Second-order bounds on the double occupancy of H in triplet germylene

Germylene, GeH₂, lies in the yz plane, with z pointing from Ge along the bisector of its two equal bonds. It has Ge–H = 1.55 Å and ∠HGeH = 119°. Ĥ is the Coulomb Hamiltonian of 6 electrons (28 more are frozen) in 6 orbitals: 8a₁² 4b₂² 9a₁¹ 4b₁¹ of Hartree–Fock (ROHF) in cc-pVDZ, and the 2 virtual combinations closest to the STO-3G space. Its rounded integrals define a finite-basis problem, not the continuum one. Energies are in Eh, with totals counted from E(ROHF) = −2076.427 Eh. The spin-averaged Fock levels are 8a₁ −0.670 (61% on Ge), 4b₂ −0.482 (60% on H), 9a₁ −0.181 (87% on Ge), 4b₁ −0.102 (100% on Ge), 10a₁ 0.361 (53% on Ge) and 5b₂ 0.461 (60% on Ge). Percentages are uncertified weights of orbitals on sets of like atoms and, below, of vectors in excitations i → a of the ROHF determinant (only the largest are listed).

ψ is the lowest of 51 ³B₁ states (in C₂v), and A is the double occupancy of H, n↑n↓ in its atomic 1s orbital, averaged over the 2 such atoms. Operators are projected on these states. Atomic orbitals are the valence STO-3G functions, projected on the active orbitals and Löwdin-orthogonalized. Enclose ⟨A⟩ in ψ with a width quadratic in the error of the trial states φ: Ritz vectors in the Hartree–Fock determinant's Krylov spaces. A sharp floor under the second level may be used. Bounds are rounded outwards. Widths are taken from the printed bounds; other table entries, intermediate steps and diagnostics use unrounded values.

As exceptions, shares of the width and ratios quoted in the text come from the printed numbers. The bound s on the sine of φ's angle to ψ is rounded up.

On the ³B₁ states, verified factorizations give A₋ = 0 ≤ A ≤ A₊ = 1. The second ³B₁ level (58% 8a₁ → 9a₁), rounded down, is β = 0.288. A verified Cholesky factorization of Ĥ − β plus a rank-one term proves that only ψ lies below it (this step needs the whole matrix, and is not timed below). Let E and a be the means in φ, r = (Ĥ − E)φ, σ = ‖r‖ and f = (A − a)φ. By Temple and Eckart, the sine of φ's angle to ψ is at most s = σ/√(σ² + (β − E)²).

For x ⊥ φ, subtracting [Ĥ, |x⟩⟨φ| − |φ⟩⟨x|] from A leaves ⟨A⟩ unchanged since ψ is an eigenstate (the hypervirial theorem). In φ, the mean becomes a′ = a − 2⟨r, x⟩ and the spread ρ = ‖f − Kx‖, where K is Ĥ − E projected off φ. Splitting ψ along and across φ then puts ⟨A⟩ between a′ ∓ 2sρ + s²(A∓ − a′ ∓ 2σ‖x‖), and solving Kx ≈ f removes the term linear in s.

Krylov 6 has E = −0.0294 and σ = 0.002147, so s = 0.002147/√(0.002147² + 0.3174²) ≈ 0.00677. It has a = 0.2231376, ‖f‖ = 0.2906 and ⟨r, f⟩ = 4.97×10⁻⁵. On f, K has mean 0.84344 and root mean square 0.88258, so the best multiple is x = (0.84344/0.88258²) f = 1.08 f, with ρ = 0.2906×√(1 − (0.84344/0.88258)²) ≈ 0.0856. With x minimizing ρ among m vectors f, Kf, …:
m | ms | ρ | ‖x‖ | a′ | 2sρ | lower | upper
0 | – | 0.291 | 0 | 0.2231376 | 0.00393 | 0.2191 | 0.2272
1 | 0.6 | 0.0856 | 0.315 | 0.2230300 | 0.00116 | 0.2218 | 0.2243
2 | 2 | 0.0279 | 0.375 | 0.2229568 | 0.000377 | 0.22256 | 0.22337
4 | 3 | 0.00647 | 0.393 | 0.2228715 | 8.75×10⁻⁵ | 0.22277 | 0.22300
8 | 5 | 0.000329 | 0.396 | 0.2228489 | 4.46×10⁻⁶ | 0.222834 | 0.222889
16 | 7 | 1.64×10⁻⁷ | 0.396 | 0.2228482 | 2.22×10⁻⁹ | 0.222837 | 0.222884

At m = 16 the bounds are 0.2228482 − 2.22×10⁻⁹ − 4.58×10⁻⁵×(0.223 + 0.0017) and 0.2228482 + 2.22×10⁻⁹ + 4.58×10⁻⁵×(0.777 + 0.0017). The two terms in ρ are then 0.0094% of the width, against 97% at m = 0. The last x is 31% 4b₂ → 5b₂, 26% 8a₁ → 10a₁ and 13% 8a₁ → 9a₁, and its largest contributions to a′ − a are −0.00032 (8a₁ → 9a₁), 8.6×10⁻⁵ (8a₁ → 10a₁) and −7.2×10⁻⁵ (9a₁ → 10a₁).

Diagonalization gives 0.2228479, from which these errors are counted. Each row uses the first m within 15% of its best width, and the last column divides its width by 0.0561, the distance from ROHF's 0.2789 to the uncertified true 0.2228 (A₋ or A₊ marks a bound no better than that):
φ | dimension | σ | s | error of a | of the last a′ | width at m = 0 | m used | lower | upper | relative width
ROHF | 1 | 0.177 | 0.525 | 0.056 | −0.0017 | 0.81 | 4 | 0.10 | 0.50 | 7.1
Krylov 2 | 2 | 0.0504 | 0.158 | 0.0065 | 0.00016 | 0.22 | 8 | 0.216 | 0.244 | 0.50
Krylov 4 | 4 | 0.00965 | 0.0304 | 0.00054 | 1.5×10⁻⁵ | 0.037 | 8 | 0.22263 | 0.22361 | 0.017
Krylov 6 | 6 | 0.00215 | 0.00677 | 0.00029 | 3.0×10⁻⁷ | 0.0081 | 16 | 0.222837 | 0.222884 | 0.00084
Krylov 8 | 8 | 0.000480 | 0.00152 | 7.7×10⁻⁵ | 5.9×10⁻⁸ | 0.0019 | 16 | 0.2228474 | 0.2228497 | 4.1×10⁻⁵

From Krylov 2 to Krylov 8, s falls 100-fold, the plain width 120-fold and the corrected one 12000-fold. The ROHF value, 0.27891334, is first excluded by Krylov 2, and Krylov 8 proves that correlation in this space lowers ⟨A⟩ by 0.0560636 to 0.0560660.

Changing ∠HGeH from 119°, with new orbitals, Krylov 8 gives:
∠HGeH | ROHF | range | s | m | ρ | a′ | lower | upper
90° | 0.286 | [0, 1] | 0.0021 | 16 | 2.7×10⁻⁷ | 0.2270237 | 0.2270228 | 0.2270269
140° | 0.268 | [0, 1] | 0.0030 | 16 | 3.8×10⁻⁷ | 0.2110017 | 0.2109998 | 0.2110086
160° | 0.25 | [0, 1] | 0.014 | 16 | 1.5×10⁻⁶ | 0.19017 | 0.19014 | 0.19032

So ⟨A⟩ falls at each step from 90° to 160°.